A band-filling lower bound for the Kondo lattice model on the cubic lattice of columnar dimers at n = 1/3

Spin-½ electrons move on an infinite three-dimensional lattice with sites A and B in each cell. Each site i also has a localized spin ½, labelled i′. Each cell's bonds, with the far end's cell offset in brackets, are of three types:
  α (dimers): A–B, with t = 1
  β (between dimers): B–A(1,0,0), with t = 0.8
  γ (between dimers): A–A(0,1,0), B–B(0,1,0), A–A(0,0,1), B–B(0,0,1), with t = 0.8
Each site has six bonds.

  H = −Σ_bonds t T_ij + Σ_sites J_K S_i·S_i′,

with T_ij = Σ_σ (c†_iσ c_jσ + h.c.), n_i = n_i↑ + n_i↓ and S_i the spin at i. Here J_K = 1.5. There are n = 1/3 electrons per site, or 2/3 per cell, and e is the ground-state energy per site. How well does Pauli's principle for composite fermions bound e?

Bounds are rounded outwards (lower ones down, upper ones up). Gaps and percentages come from the printed numbers.

All sites are equivalent, so a ground state averaged over lattice symmetries and spin rotations has ⟨n_iσ⟩ = 1/6. Let F_i = (S_i′·σ)c_i, with σ the Pauli matrices, and y = S_i·S_i′. Summed over spin, c†F = 2y and F†F = (3/4)n_i − 2y. The mean anticommutators are 1 for c and 3/4 − 2⟨y⟩ for F, with no cross term, and ⟨y⟩ ≥ −1/4 makes the latter at most 5/4. For any μ and λ, H − (μ − 3λ/4)N is a quadratic form in (c, F), and each level ε of the hopping matrix gives it the block [[ε − μ, 0.375 + λ/2], [0.375 + λ/2, λ]]. Since 0 ≤ A†A ≤ {A, A†} for any sum A of these operators, the matching block of occupations lies between 0 and diag(1, 5/4). Its least energy f is the sum of the negative eigenvalues of that diagonal matrix times the form's block. They solve E² − τE + D = 0, with τ the product's trace and D its determinant. With both spins,
  e ≥ (1/3)μ − 0.25λ + 2 avg f(ε),
where avg is the mean over the levels.

At wave vector k the levels solve ε² + (3.2 cos k₂ + 3.2 cos k₃)ε + 0.92 − 1.6 cos k₁ + 1.28 cos 2k₂ + 2.56 cos(k₂ + k₃) + 2.56 cos(k₂ − k₃) + 1.28 cos 2k₃ = 0. Let w sum the products of t over the walks of j steps from A to each site. By j:
    1: 1 on B; 0.8 on B(−1,0,0), A(0,−1,0), A(0,0,−1), A(0,0,1), A(0,1,0). Σw² = 4.2.
    2: 4.2 on A; 1.6 on B(0,−1,0), B(0,0,−1), B(0,0,1), B(0,1,0); 1.28 on B(−1,−1,0), B(−1,0,−1), B(−1,0,1), B(−1,1,0), A(0,−1,−1), A(0,−1,1), A(0,1,−1), A(0,1,1); 0.8 on A(−1,0,0), A(1,0,0); 0.64 on A(0,−2,0), A(0,0,−2), A(0,0,2), A(0,2,0). Σw² = 43.9056.
    3: 9.96 on B; 8.544 on 4 sites; 8.256 on B(−1,0,0); 3.84 on 4 sites; 3.072 on 4 sites; 1.92 on 12 sites; 1.536 on 12 sites; 0.8 on B(1,0,0); 0.64 on B(−2,0,0); 0.512 on 4 sites. Σw² ≈ 630.74.
    4: 43.9056 on A; 25.728 on 4 sites; 22.4256 on 4 sites; 21.504 on 4 sites; 14.912 on A(−1,0,0), A(1,0,0); 12.8512 on 4 sites; 6.144 on 16 sites; 4.9152 on 8 sites; 3.072 on 8 sites; 2.56 on 4 sites; 2.4576 on 4 sites; 2.048 on 8 sites; 1.6384 on 12 sites; 0.64 on A(−2,0,0), A(2,0,0); 0.4096 on 4 sites. Σw² ≈ 10532.
The moment M_j = avg ε^j is (−1)^j w at the start, and M_2j = Σw². So M_2 = 4.2, M_4 = 43.9056, M_6 ≈ 630.74 and M_8 ≈ 10532, and odd ones vanish. Numbers marked ≈ are rounded from exact fractions, which the later steps use.

A site's |t| add up to 5, so x = ε/5 lies in [−1, 1], and any polynomial p(x) ≤ f there gives a bound. It suffices that p ≤ 0, p ≤ τ and p² − τp + D ≥ 0, which exact root isolation confirms. The mean of x^j is M_j/5^j, shown rounded where it is long.
  μ = −2, λ = 0.1: τ = ε + 2.125, D = 0.125ε + 31/1280, p = −2.205x² + 0.805x − 0.074, and −83/120 + 2(−0.074 − 2.205 × 0.168) gives e ≥ −1.5806.
  μ = −2.6, λ = 0.1: τ = ε + 2.725, D = 0.125ε + 127/1280, p = −1.265x⁴ + 1.609x³ − 0.502x² − 0.006x − 0.001, and −107/120 + 2(−0.001 − 0.502 × 0.168 − 1.265 × 0.070249) gives e ≥ −1.2401.
  μ = −2.4, λ = 0.1: τ = ε + 2.525, D = 0.125ε + 19/256, p = 1.774x⁶ − 1.037x⁵ − 2.683x⁴ + 2.421x³ − 0.43x² − 0.044x − 0.002, and −0.825 + 2(−0.002 − 0.43 × 0.168 − 2.683 × 0.070249 + 1.774 × 0.040367) gives e ≥ −1.2073.
For the last, with each entry rounded from its exact value:
ε | τ | D | roots | f | p
−5 | −2.475 | −0.551 | −2.680, 0.205 | −2.680 | −2.681
−3.75 | −1.225 | −0.395 | −1.490, 0.265 | −1.490 | −1.519
−2.5 | 0.025 | −0.238 | −0.476, 0.501 | −0.476 | −0.498
−1.25 | 1.275 | −0.082 | −0.061, 1.336 | −0.061 | −0.065
0 | 2.525 | 0.074 | 0.030, 2.495 | 0 | −0.002
1.25 | 3.775 | 0.230 | 0.062, 3.713 | 0 | −0.013
2.5 | 5.025 | 0.387 | 0.078, 4.947 | 0 | −0.001
3.75 | 6.275 | 0.543 | 0.088, 6.187 | 0 | −0.035
5 | 7.525 | 0.699 | 0.094, 7.431 | 0 | −0.001

Upper bounds come from trial states. Uncorrelated sites, filled at random so as to minimize just the on-site terms, have energy −0.375. A Fermi sea among frozen local spins (hardly any net spin) gives e ≤ −1.0409. Separate rods holding 13/24 of the bonds, in matrix-product states of bond dimension 50, give e ≤ −0.8908. A gap is the distance from a lower bound to −1.0409, relative to the energy −0.375 + 1.0409 = 0.6659 gained over the uncorrelated sites.

Higher degrees use longer walks:
highest degree allowed | μ | λ | lower bound | gap | seconds
2 | −2 | 0.1 | −1.5806 | 81% | 0.2
4 | −2.6 | 0.1 | −1.2401 | 30% | 0.1
6 | −2.4 | 0.1 | −1.2073 | 25% | 0.1
8 | −2.32 | 0.11 | −1.1932 | 23% | 0.2
12 | −2.35 | 0.12 | −1.1862 | 22% | 0.2
16 | −2.35 | 0.1 | −1.1851 | 22% | 0.3
24 | −2.34 | 0.1 | −1.1830 | 21% | 0.6

Bounding the two parts of H separately gives −1.0353 for the free band (at degree 24) and −0.375 for the on-site term, or −1.4103 together, a gap of 55%. The table's last row closes 62% of that. With λ = 0, which leaves out the identity for F†F, degree 24 gives −1.2488 in place of −1.1830.

Anderson's bound instead spreads one cell of H − μN over equivalent terms of an operator h on the sites A000 B000 B001 A100, numbered from 1, and takes its lowest level over all particle numbers. Sites are named by position, so B100 is site B of cell (1,0,0). The best weights, at μ = −4.63, round to
  h = −T_12 − 0.8 T_24 − 3.2 T_23 + 0.55 S_1·S_1′ + 1.13 S_2·S_2′ + 0.9 S_3·S_3′ + 0.42 S_4·S_4′ + 0.77 n_1 + 4.85 n_2 + 3.08 n_3 + 0.56 n_4.
With 0, 1, 2, … electrons the lowest levels are about 0.00, −0.532, −0.530, −0.16, 0.70, 1.88, 3.58, 10.48, 18.52. The proved minimum gives e ≥ [−0.5317 − 4.63 × 2/3]/2 ≥ −1.8092. A separate certificate, not shown, has less rounded coefficients, and its own minimum over all particle numbers gives −1.8088.
Below, J_K varies, and new upper bounds are from mean-field states or uncorrelated sites.
J_K | separate parts | degree 24 | cluster | upper bound
0.375 | −1.1291 | −1.0470 | −1.6932 | −1.0248
0.75 | −1.2228 | −1.0783 | −1.7256 | −1.0280
1.5 | −1.4103 | −1.1830 | −1.8088 | −1.0409
3 | −1.7853 | −1.4726 | −2.0499 | −1.0918
6 | −2.5353 | −2.1619 | −2.6633 | −1.5000
The cluster never beats the degree-24 bound here.

Result: −1.1830 ≤ e ≤ −1.0409, a gap of 21%. The lower bound comes from band filling at degree 24, by a separate certificate that is not shown.